Anharmonic zero-point energy of Cl₃⁻

In dimensionless normal coordinates q ∈ ℝ⁴, without rotational and Coriolis terms, model Cl₃⁻ by H = Σωᵢ(pᵢ² + qᵢ²)/2 + V₃ + V₄ + 0.015Σqᵢ⁶, with pᵢ = −i∂ᵢ. In cm⁻¹, ω₁ = 249 (Cl–Cl stretch), ω₂ = 248 (Cl–Cl stretch), ω₃ = 155 (bend) and ω₄ = 155 (bend), and

V₃ = −36q₁²q₂ − 8q₂³ + 2.8(q₂q₃² + q₂q₄²),
V₄ = 1.5q₁⁴ + 3q₁²q₂² − 2.6(q₁²q₃² + q₁²q₄²) + 0.3q₂⁴ − 0.8(q₂²q₃² + q₂²q₄²) − 0.13(q₃⁴ + q₄⁴) − 0.25q₃²q₄².

These are the leading terms, rounded, of a fit to B3LYP/def2-TZVPPD gradients, and the sextic wall is added by hand. Bound the lowest eigenvalue E. All claims are about this model, not about experiment.

Bounds, including any figure marked "at least", are rounded outwards (lower ones down, upper ones up), and the threshold for t is rounded up. Widths and percentages come from the printed numbers.

The wall is needed. Without it, the potential along q = t(0, 0, 1, 0) is 77.5t² − 0.13t⁴, negative beyond t = 24.5, so a wave packet moved out there has arbitrarily low energy.

The harmonic ground state has energy 403.5, plus ¾(1.5 + 0.3 − 0.26) + ¼(3 − 5.2 − 1.6 − 0.25) = 0.1425 from V₄ and 0.1125 from the wall. So E ≤ 403.755. At second order, V₃'s mean slopes lower this by 27.2²/496 = 1.492, and its three-quantum states by 0.506 (0.434 from q₁²q₂). The result, 401.757, is no bound.

For polynomials Wᵢ(q), ‖(∂ᵢ + Wᵢ)ψ‖² ≥ 0 says that pᵢ² ≥ ∂ᵢWᵢ − Wᵢ². So E ≥ L if the potential plus Σωᵢ(∂ᵢWᵢ − Wᵢ²)/2 − L is a sum of squares. A semidefinite program finds W and Gram matrices of sizes 10, 6, 6, 2, 6, 2, 2 and 1, which are then made exact and checked. The slack is the distance from L to the best upper bound, 401.769, relative to the 1.99 by which the harmonic state lies above that.

terms in Wᵢ | coefficients | L | slack | time
linear | 5 | 238.5 | 8200% | 100 ms
linear, and qᵢ², qᵢ³ | 10 | 376.6 | 1260% | 100 ms
any quadratic (without qᵢ³) | 12 | 345.9 | 2810% | 100 ms
cubic in qᵢ and one other mode | 28 | 401.55 | 11% | 100 ms
any cubic | 28 | 401.55 | 11% | 100 ms

Ritz's method gives E ≤ 402.263 with up to 2 quanta (15 states), 401.771 with up to 4 quanta (70 states) and 401.769 with up to 6 quanta (210 states). Up to 14 quanta change none of these digits.

The last certificate's largest terms are

W₁ ≈ 0.998q₁ − 0.091q₁q₂ + 0.004q₁³ − 0.003q₁q₃² − 0.003q₁q₄²
W₂ ≈ 0.998q₂ − 0.072 − 0.053q₁² − 0.032q₂² + 0.005q₃²
W₃ ≈ 0.995q₃ − 0.011q₁²q₃ + 0.011q₂q₃ − 0.003q₂²q₃ − 0.001q₃q₄²
W₄ ≈ 0.995q₄ − 0.011q₁²q₄ + 0.011q₂q₄ − 0.003q₂²q₄ − 0.001q₃²q₄

To first order, −36q₁²q₂ calls for 2·(−36)/746 = −0.097 as the coefficient of q₁q₂ in W₁; the optimum has −0.091. The dual program is a relaxation: it minimizes the energy over moments of q that obey just these inequalities. The next table gives the fall in L when one Wᵢ alone is kept linear, and uncertified moments for linear W / cubic W / the best Ritz state.

mode | loss | ⟨q⟩ | ⟨q²⟩ | ⟨q⁴⟩
1 (249) | 10 | 0 | 0.979 / 0.507 / 0.505 | 51.57 / 0.64 / 0.76
2 (248) | 12 | 0.048 / 0.110 / 0.110 | 0.661 / 0.518 / 0.517 | 23.25 / 0.75 / 0.81
3 (155) | 0.15 | 0 | 0.954 / 0.506 / 0.506 | 48.97 / 0.77 / 0.77
4 (155) | 0.15 | 0 | 0.954 / 0.506 / 0.506 | 48.97 / 0.77 / 0.77

Of the first row's slack, the second row (one-mode terms) removes 85%, and the fourth (those and pairs of modes) 99.87%. For this model of Cl₃⁻, 401.55 ≤ E ≤ 401.769, a width of 0.055% of E. The harmonic value 403.5 is too high by at least 1.7, and the second-order one is not excluded. With the wall raised from 0.015, the same methods give [401.78, 402.01] (width 0.23) at 0.045 and [402.31, 402.82] (width 0.51) at 0.15.

Gaps and ratios use the printed bounds unless stated. Intermediate decimals and uncertified values are each rounded from full precision, but the second-order result uses the printed terms. The final lower bound is the row 'any cubic', and needs its whole certificate, not just the terms printed.